An organic radical with 15 nuclei, in a field

An electron spin 1/2 has H = 30 Sᶻ + Σ A S·I (model values, MHz) with 1 × ³¹P (I = 1/2, A = 50), 2 × ¹H (I = 1/2, A = 8), 3 × ¹H (I = 1/2, A = 5) and 9 × ¹⁹F (I = 1/2, A = 4). Bound the lowest energy E at M = Sᶻ + Σ Iᶻ = −6, 0 and 6.

Bounds are rounded outwards (lower ones down, upper ones up), and the pieces' minima and the coefficients in Hψ/ψ are rounded down. Gains and percentages come from the printed bounds.

A star of bonds has no sign problem, so by Perron–Frobenius each group's total spin K is maximal in the lowest state, K = (1/2, 1, 3/2, 9/2). Give each a piece A S·K + βSᶻ − μm, with m = Sᶻ + Kᶻ. These sum to H − μM if Σβ = 30 + 3μ, and then E ≥ μM + the sum of their minima. Their lower Breit–Rabi levels are −A/4 − μm − ½√(A²(K+½)² + 2Aβm + β²), or AK/2 ± β/2 − μm in the stretched states m = ±(K+½). With μ = 0, β = (28, 2, 0, 0) gives E ≥ −41.154 − 8.404 − 6.250 − 11.000 = −66.808 at every M.

Barta's bound is E ≥ min Hψ/ψ for any ψ > 0, with the off-diagonal elements made negative. View a group as 2K qubits with n up, and take ψ = Π zⁿ. To the diagonal energy, flip-flops add −Σ|A|z(2K − n)/2 with the electron up, and −Σ|A|n/(2z) with it down.

M = −6. The basis state Sᶻ = −1/2, Kᶻ = (1/2, 0, −3/2, −9/2) gives E ≤ −(30 + 50×1/2 − 5×3/2 − 4×9/2)/2 = −14.75. With μ = −9 the minima are:
  A = 50, β = −12, at m = 0: −12.5 − ½√(50² + 12²) ≥ −38.210
  A = 8, β = 1, at m = −1/2: −2 − 4.5 − ½√(12² − 8 + 1²) ≥ −12.353
  A = 5, β = 1, at m = −1: −1.25 − 9 − ½√(10² − 10 + 1²) ≥ −15.020
  A = 4, β = 13, at m = −4: −1 − 36 − ½√(20² − 416 + 13²) ≥ −43.185
So E ≥ −38.210 − 12.353 − 15.020 − 43.185 + 54 = −54.768. With z = (1.02, 0.505, 0.265, 0.202), Hψ/ψ is at least:
  electron up, Σn = 1: −49.414 + 50.5n₁ + 6.02n₂ + 3.162n₃ + 2.404n₄, least at (0, 0, 0, 1): −47.01
  electron down, Σn = 2: 14.25 − 49.51n₁ − 11.921n₂ − 11.934n₃ − 11.901n₄, least at (1, 0, 1, 0): −47.194
So E ≥ −47.194 by Barta. Diagonalizing 13 states certifies [−39.980, −39.979], with ⟨Kᶻ⟩ ≈ (−0.002, −0.66, −1.27, −4.05).

M = 0. The basis state Sᶻ = −1/2, Kᶻ = (1/2, 1, 3/2, −5/2) gives E ≤ −(30 + 50×1/2 + 8×1 + 5×3/2 − 4×5/2)/2 = −30.25. With μ = −0.8 the minima are:
  A = 50, β = 14, at m = 0: −12.5 − ½√(50² + 14²) ≥ −38.462
  A = 8, β = 2.6, at m = 1/2: −2 + 0.4 − ½√(12² + 20.8 + 2.6²) ≥ −8.150
  A = 5, β = 3, at m = −1: −1.25 − 0.8 − ½√(10² − 30 + 3²) ≥ −6.495
  A = 4, β = 8, at m = −1: −1 − 0.8 − ½√(20² − 64 + 8²) ≥ −11.800
So E ≥ −38.462 − 8.150 − 6.495 − 11.800 = −64.907. With z = (1.4, 1.4, 1.4, 1.4), Hψ/ψ is at least:
  electron up, Σn = 7: −96.15 + 60n₁ + 9.6n₂ + 6n₃ + 4.8n₄, least at (0, 0, 0, 7): −62.55
  electron down, Σn = 8: 14.25 − 42.858n₁ − 6.858n₂ − 4.286n₃ − 3.429n₄, least at (1, 2, 3, 2): −62.04
So E ≥ −62.55 by Barta. Diagonalizing 48 states certifies [−47.193, −47.192], with ⟨Kᶻ⟩ ≈ (0.23, 0.41, 0.16, −0.57).

M = 6. The basis state Sᶻ = −1/2, Kᶻ = (1/2, 1, 3/2, 7/2) gives E ≤ −(30 + 50×1/2 + 8×1 + 5×3/2 + 4×7/2)/2 = −42.25. With μ = 1 the minima are:
  A = 50, β = 35, at m = 0: −12.5 − ½√(50² + 35²) ≥ −43.017
  A = 8, β = 4, at m = 1/2: −2 − 0.5 − ½√(12² + 32 + 4²) ≥ −9.429
  A = 5, β = 1, at m = 1: −1.25 − 1 − ½√(10² + 10 + 1²) ≥ −7.518
  A = 4, β = −7, at m = 4: −1 − 4 − ½√(20² − 224 + 7²) ≥ −12.500
So E ≥ −43.017 − 9.429 − 7.518 − 12.500 + 6 = −66.464. With z = (2.18, 4.69, 8.1, 10.4), Hψ/ψ is at least:
  electron up, Σn = 13: −354.22 + 79.5n₁ + 22.76n₂ + 22.75n₃ + 22.8n₄, least at (0, 2, 3, 8): −58.05
  electron down, Σn = 14: 14.25 − 36.468n₁ − 4.853n₂ − 2.809n₃ − 2.193n₄, least at (1, 2, 3, 8): −57.895
So E ≥ −58.05 by Barta. Diagonalizing 13 states certifies [−52.8712, −52.8711], with ⟨Kᶻ⟩ ≈ (0.38, 0.93, 1.33, 3.73).

Each bound's distance from the upper end of E's enclosure, relative to that end's gain below the basis state. The last two bounds optimize a log ψ that is quadratic in the n's:
M | gain | pieces | Barta | quadratic, lower | quadratic, upper
−6 | 25.229 | 59% | 29% | −39.980 (<0.01%) | −39.979 (<0.01%)
0 | 16.942 | 105% | 91% | −47.62 (2.5%) | −47.180 (0.071%)
6 | 10.6211 | 128% | 49% | −52.8712 (<0.01%) | −52.8711 (<0.01%)